Relaxation rate of a birth–death process with division

A count n = 0, 1, 2, … rises by one at rate b(n) = 6 + 3n (inflow + division) and falls by one at rate d(n) = 0.1n(n − 1)(n − 2) + 0.1n(n + 5) (three-body loss + recombination with an excess partner). Bound the generator's gap Δ, with no cut-off on n.

Bounds are rounded outwards (lower ones down, upper ones up), and the constant B in Hardy's inequality is rounded up. Percentages come from the printed bounds.

For any observable f, the differences f(n+1) − f(n) decay under a tridiagonal matrix whose row n is −d(n), a(n) = b(n) + d(n+1), −b(n+1). Constants drop out, so its lowest level is Δ. A positive trial vector with successive ratios v(n) gives Chen's Barta-type bound Δ ≥ inf κ(n), κ = a(n) − d(n)/v(n−1) − b(n+1)v(n).
With v = 1, κ = 0.3n² − 0.1n − 2.4, and runs −2.4, −2.2, −1.4, 0, 2, 4.6, …. Its least value is at n = 0, and gives no bound.

From π(n+1)/π(n) = b(n)/d(n+1), the equilibrium π runs 0.00019, 0.0019, 0.012, 0.049, 0.123, 0.202, 0.228, 0.186, 0.114, 0.054, 0.021, 0.0064, …, with median 6. Hardy's inequality gives Δ ≥ 1/(4B), where B is the largest product of a tail's probability and the resistance Σ1/(πb) between it and the median. From the unrounded π, the largest on each side are 0.000192 × 936 for n ≤ 0 and 0.197 × 0.382 for n ≥ 8. So Δ ≥ 1/(4 × 0.18) ≥ 1.38.

To force κ ≥ x, take p(n) = b(n+1)v(n) from the pivots p(n) = a(n) − x − b(n)d(n)/p(n−1):
n | b | d | a | p at x = 4.5, rounded down | at 4.6, up
0 | 6 | 0 | 6.6 | 2.1 | 2
1 | 9 | 0.6 | 10.4 | 3.32 | 3.1
2 | 12 | 1.4 | 15 | 5.43 | 4.99
3 | 15 | 3 | 21 | 8.21 | 7.39
4 | 18 | 6 | 29 | 11.3 | 9.79
5 | 21 | 11 | 39.6 | 14.6 | 11.5
6 | 24 | 18.6 | 53.4 | 18.3 | 9.99
7 | 27 | 29.4 | 71 | 23.1 | −13
8 | 30 | 44 | 93 | 31.3 | –
9 | 33 | 63 | 120 | 49 | –
10 | 36 | 87 | 152.6 | – | –
As p(9) ≥ b(10), continue with v = 1. Then κ(10 + j) − 4.5 ≥ 0.3j² + 5.9j + 22.1 ≥ 0, so Δ ≥ 4.5. The pivot −13 shows that a finite block has a level at or below 4.6, so Δ ≤ 4.6.

The same two tests, with x optimized:
pivots kept | tail v | Δ ≥ | Δ ≤ | width over the best upper bound | seconds
2 | 1 | none | 5.50 | – | 0.03
4 | 1 | none | 4.91 | – | 0.04
6 | 1 | 2.83 | 4.71 | 42% | 0.04
8 | 1 | 4.42 | 4.583 | 3.6% | 0.04
10 | 1 | 4.5232 | 4.5364 | 0.29% | 0.04
12 | 1 | 4.52832 | 4.52901 | 0.015% | 0.04
14 | 1 | 4.52851 | 4.52854 | <0.001% | 0.04

So 4.52851 ≤ Δ ≤ 4.52854, a width of under 0.001% of the upper bound. Hardy reaches 30% of that bound. The test function n has ⟨b⟩/Var n ≈ 24.14/3.090, about 1.73 times that bound (uncertified).